Smearing bounds for a quantum plasma of four species

Point charges Z fill space on a rigid background of charge density −3/(4πr_s³), with Coulomb forces, in Hartree units. We bound the ground-state energy per particle, ε, at r_s = 0.04, 0.15, 1 and 10.

Species | Fixed share | Z | Mass | Statistics
A | 0.1 | 1 | 1 | Fermi, two flavours
B | 0.6 | 2 | 2 | Fermi, one flavour
C | 0.2 | 4 | 5 | Fermi, four flavours
D | 0.1 | 5 | 8 | Bose

Bounds are rounded outwards (lower ones down, upper ones up) unless marked ≈ or "about", and each species' trial energy is rounded up. Gaps come from the printed numbers.

Following Lieb and Narnhofer, smear each charge over a radius R, with a share Q(y) of it within yR. By Newton's theorem that lowers the repulsion, and with the self-energies Z²α/R added the electrostatic energy is positive. Here α = (1 + ∫₀¹Q²/y² dy)/2. The background costs ZβR²/(2r_s³) more, with β = ∫₀¹y² dQ. The best R = r_s∛(Zα/β) bounds the potential energy by −cZ^(5/3)/r_s, where c = (3/2)∛(α²β).

(a) The density ∝ y³(1 + 4y³)(1 − y²) has Q = (132/97)y⁶ − (99/97)y⁸ + (352/97)y⁹ − (288/97)y¹¹, so Q²/y² = (17424/9409)y¹⁰ − (26136/9409)y¹² + (92928/9409)y¹³ + (9801/9409)y¹⁴ − (145728/9409)y¹⁵ + (123904/9409)y¹⁶ + (57024/9409)y¹⁷ − (202752/9409)y¹⁸ + (82944/9409)y²⁰. Then 2α = 1 + 1584/9409 − 26136/122317 + 46464/65863 + 3267/47045 − 9108/9409 + 123904/159953 + 3168/9409 − 202752/178771 + 27648/65863 = 1602018396/1382793685, and β = 99/97 − 396/485 + 288/97 − 3168/1261 = 4167/6305. So ∛(α/β) = 0.9570 and c ≤ 0.9080.

(b) The density ∝ y²(1 + 4y)(1 − y³) has Q = (72/107)y⁵ + (240/107)y⁶ − (45/107)y⁸ − (160/107)y⁹, so Q²/y² = (5184/11449)y⁸ + (34560/11449)y⁹ + (57600/11449)y¹⁰ − (6480/11449)y¹¹ − (44640/11449)y¹² − (76800/11449)y¹³ + (2025/11449)y¹⁴ + (14400/11449)y¹⁵ + (25600/11449)y¹⁶. Then 2α = 1 + 576/11449 + 3456/11449 + 57600/125939 − 540/11449 − 44640/148837 − 38400/80143 + 135/11449 + 900/11449 + 25600/194633 = 234812232/194827633, and β = 360/749 + 180/107 − 36/107 − 1440/1177 = 4968/8239. So ∛(α/β) = 0.9998 and c ≤ 0.9042.

(c) The density ∝ y³(1 + 2y³)(1 − y⁴) has Q = (195/158)y⁶ + (130/79)y⁹ − (117/158)y¹⁰ − (90/79)y¹³, so Q²/y² = (38025/24964)y¹⁰ + (25350/6241)y¹³ − (22815/12482)y¹⁴ + (16900/6241)y¹⁶ − (32760/6241)y¹⁷ + (13689/24964)y¹⁸ − (23400/6241)y²⁰ + (10530/6241)y²¹ + (8100/6241)y²⁴. Then 2α = 1 + 38025/274604 + 12675/43687 − 1521/12482 + 16900/106097 − 1820/6241 + 13689/474316 − 7800/43687 + 5265/68651 + 324/6241 = 179021596/155219911, and β = 585/632 + 1170/869 − 195/316 − 78/79 = 4641/6952. So ∛(α/β) = 0.9524 and c ≤ 0.9083.

The uniform ball has α = β = 3/5 and c = 9/10, the best of these. Here ⟨Z^(5/3)⟩ = 0.1 + 0.6 × 3.1748 + 0.2 × 10.079 + 0.1 × 14.620 = 5.4827, which one radius for all would raise to ∛(⟨Z²⟩²⟨Z⟩) = ∛(8.2² × 2.6) = 5.5916. Ideal Fermi seas bound the kinetic energy by (0.1 × 0.12590 + 0.6 × 0.32995 + 0.2 × 0.025180)/r_s² ≈ 0.21560/r_s². From above, fermions take the best of a Fermi sea, a polarized one and a polarized determinant of Gaussians on a bcc lattice while bosons take a Bogoliubov state or a bcc crystal of Gaussians. The species are either mixed but independent, or apart in neutral domains, and the table has each one's energy per particle.

r_s | 0.04 | 0.15 | 1 | 10
ε ≥, uniform balls of one radius | 8.9 | −23.97 | −4.817 | −0.5011
ε ≥, (a) | 10.2 | −23.61 | −4.763 | −0.4957
ε ≥, (b) | 10.8 | −23.47 | −4.742 | −0.4936
ε ≥, (c) | 10.2 | −23.62 | −4.765 | −0.4959
ε ≥, uniform balls with R ∝ ∛Z | 11.3 | −23.32 | −4.719 | −0.4913
A mixed | 74.9 (sea) | 4.57 (sea) | −0.028 (sea) | −0.0209 (crystal)
B mixed | 170.9 (sea) | 5.23 (sea) | −1.182 (crystal) | −0.1875 (crystal)
C mixed | −59.1 (crystal) | −27.83 (crystal) | −5.352 (crystal) | −0.5861 (crystal)
D mixed | −124.0 (crystal) | −41.45 (crystal) | −7.039 (crystal) | −0.7370 (crystal)
ε ≤, mixed | 85.9 | −6.11 | −2.486 | −0.3055
A apart | 679.2 (sea) | 46.06 (sea) | 0.647 (sea) | −0.0425 (crystal)
B apart | 299.5 (sea) | 12.34 (sea) | −1.356 (crystal) | −0.2369 (crystal)
C apart | −58.4 (polarized) | −37.12 (crystal) | −7.688 (crystal) | −0.8605 (crystal)
D apart | −179.3 (crystal) | −66.83 (crystal) | −11.912 (crystal) | −1.2709 (crystal)
ε ≤, apart | 218.1 | −2.09 | −3.477 | −0.4455
best gap/(0.9⟨Z^(5/3)⟩/r_s) | 60% | 52% | 25% | 9.3%

With each species in its own neutral domain, the kinetic bound becomes about 0.45303/r_s², so ε ≥ 159.7 at r_s = 0.04. That exceeds the upper bound, so there they don't separate in that way.